Temple's bound by hand for the lowest S level of charges −2, −1, +4 with masses 4, 1, 16

Particles 1, 2 and 3 have charges −2, −1, +4 and masses 4, 1, 16, and move in continuous space. With ħ = 1,
H = p₁²/8 + p₂²/2 + p₃²/32 − 8/r₁ − 4/r₂ + 2/r₁₂,
where r₁ and r₂ are measured from particle 3 and p₃ = −p₁ − p₂.
The S sector has L = 0 and even parity. Its continuum starts at E∞ = −102.4, the 1s energy of the pair (1, 3), whose reduced mass is 3.2. Enclose its lowest level E₁ with a single exponential, relative to the binding energy B = E∞ − E₁.

Bounds are rounded outwards (lower ones down, upper ones up). Gaps and the final percentages come from the printed numbers.

Removing the recoil. Particle 3's kinetic energy and a share of particle 1's attraction form a hydrogenic problem, so p₃²/32 − 1.6/r₁ ≥ −16 × 1.6²/2. That leaves an atom with a fixed centre:
H ≥ H′ = p₁²/8 + p₂²/2 − 6.4/r₁ − 4/r₂ + 2/r₁₂ − 20.48

The next level. Removing the positive term 2/r₁₂ lowers the first levels to −110.4 (1s1s), −104.4 (1s2s), −103.2888… (1s3s) and −102.9 (1s4s). On 1s1s, 1s2s and 1s3s, r₁₂ has the matrix D ≈ [0.380944, −0.138453, −0.0602622; −0.138453, 1.50151, −0.462348; −0.0602622, −0.462348, 3.37567], and by Cauchy–Schwarz 1/r₁₂ is at least the operator that is D⁻¹ on them and 0 elsewhere (Bazley's projection). Adding 2D⁻¹ to their energies gives [−104.9191, 0.5591, 0.1744; 0.5591, −102.9523, 0.2083; 0.1744, 0.2083, −102.6647], with eigenvalues −105.073, −102.988 and −102.476. 1s4s and the higher states stay put, so, rounding down, E₂ ≥ −102.99. With no level in between, (H − E₁)(H + 102.99) ≥ 0, which is Temple's E₁ ≥ ⟨H⟩ − σ²/(−102.99 − ⟨H⟩) for a state with ⟨H⟩ < −102.99 and variance σ².

An uncorrelated function. Take φ = exp(−25.6r₁ − 0.6r₂), with θᵢ the angle at particle i:
Hφ/φ = −102.59125 − 3.3625/r₂ + 2/r₁₂ − 0.96 cos θ₃.
Here ⟨1/r₂⟩ = 0.6, ⟨1/r₁₂⟩ ≈ 0.59938 and ⟨cos θ₃⟩ = 0, so ⟨H⟩ ≈ −102.59125 − 2.01750 + 1.19876 = −103.40999, which rounds up to −103.409. Also ⟨1/r₁₂²⟩ ≈ 0.71524, ⟨1/r₂²⟩ = 0.72, ⟨1/(r₂r₁₂)⟩ ≈ 0.69546, ⟨cos² θ₃⟩ = 1/3 and ⟨cos θ₃/r₁₂⟩ ≈ 0.013118. The covariances of 1/r₂, 1/r₁₂ and cos θ₃ are
[0.360, 0.336, 0; 0.336, 0.356, 0.0131; 0, 0.0131, 0.333].
Weighted by the coefficients in Hφ/φ, the diagonal gives 4.070 + 1.424 + 0.307 and the cross terms −4.570, so σ² ≈ 1.23. Subtracting 1.23/0.419 gives −106.35 ≤ E₁ ≤ −103.409.

A correlated function. Take φ = exp(−25.6r₁ − 0.6r₂ − 0.1r₁₂):
Hφ/φ = −102.5975 − 3.3625/r₂ + 2.125/r₁₂ − 0.64 cos θ₁ − 0.06 cos θ₂ − 0.96 cos θ₃.
Here ⟨1/r₂⟩ ≈ 0.6999, ⟨1/r₁₂⟩ ≈ 0.6992, ⟨cos θ₁⟩ ≈ 0.02340, ⟨cos θ₂⟩ ≈ 0.9986 and ⟨cos θ₃⟩ ≈ 0.003901, so ⟨H⟩ ≈ −102.5975 − 2.3534 + 1.4858 − 0.0150 − 0.0599 − 0.0037 = −103.5437, which rounds up to −103.54. The covariances of 1/r₂, 1/r₁₂, cos θ₁, cos θ₂ and cos θ₃ are
[0.489, 0.452, 0.0177, −0.00407, −1.59e-5; 0.452, 0.484, −9.45e-5, −0.00403, 0.0177; 0.0177, −9.45e-5, 0.333, −1.57e-4, −0.333; −0.00407, −0.00403, −1.57e-4, 1.32e-4, −1.59e-4; −1.59e-5, 0.0177, −0.333, −1.59e-4, 0.333].
Weighted by the coefficients in Hφ/φ, the diagonal gives 5.529 + 2.186 + 0.136 + 0.0000005 + 0.307 and the cross terms −6.865, so σ² ≈ 1.29. Subtracting 1.29/0.55 gives −105.89 ≤ E₁ ≤ −103.54.

For scale, a separate calculation with 111 Hylleraas terms gives −104.33947 ≤ E₁ ≤ −104.33849, whose upper end gives B ≈ 1.94. These are several choices of exp(−αr₁ − βr₂ + γr₁₂), some tuned on a coarse grid:
choice | α, β, γ | E₁ ≤ | σ² | E₁ ≥ | gap/B
hydrogenic | 25.6, 64/17, 0 | −102.63 | 50.9 | none, as ⟨H⟩ > −102.99 | –
tuned for ⟨H⟩ at γ = 0 | 25.6, 2, 0 | −104.315 | 6.83 | −109.47 | 2.7
tuned for Temple at γ = 0 | 25.6, 0.6, 0 | −103.409 | 1.23 | −106.35 | 1.5
tuned for ⟨H⟩ | 25.6, 1.8, −0.15 | −104.326 | 5.92 | −108.76 | 2.3
tuned for Temple | 25.6, 0.6, −0.1 | −103.54 | 1.29 | −105.89 | 1.2
exact cusps | 25.6, 64/17, 1.6 | −103.716 | 86.0 | −223 | 61

One more term, ψ = (1 + t f) exp(−25.6r₁ − 0.6r₂ − 0.1r₁₂), with t chosen for the lower bound:
f | t | E₁ ≤ | σ² | E₁ ≥ | gap/B
r₂ | 0.22 | −103.348 | 0.866 | −105.77 | 1.2
The table leaves out f = r₁₂, r₁₂², r₁r₂ cos θ₃, (r₁ − r₂)², r₁r₂, r₁, r₂² and (r₁₂ − r₂), each of which removes under 3% of the lower bound's error. For f = r₂, in Lehmann's form, E₁ ≥ −102.99 + ‖(H + 102.99)ψ‖²/⟨ψ|H + 102.99|ψ⟩ ≈ −102.99 − (1.601 + 2.454t + 1.785t²)/(0.5537 + 1.104t + 0.1453t²), which at t = 0.22 is at least −105.77.

Measured from −104.33849, that function's upper bound is 51% of B higher and its lower bound 74% lower, against 310% without repulsion. Bazley's small matrix itself gives E₁ ≥ −105.08, which is 38% lower, and so beats every Temple bound from these one- and two-term functions.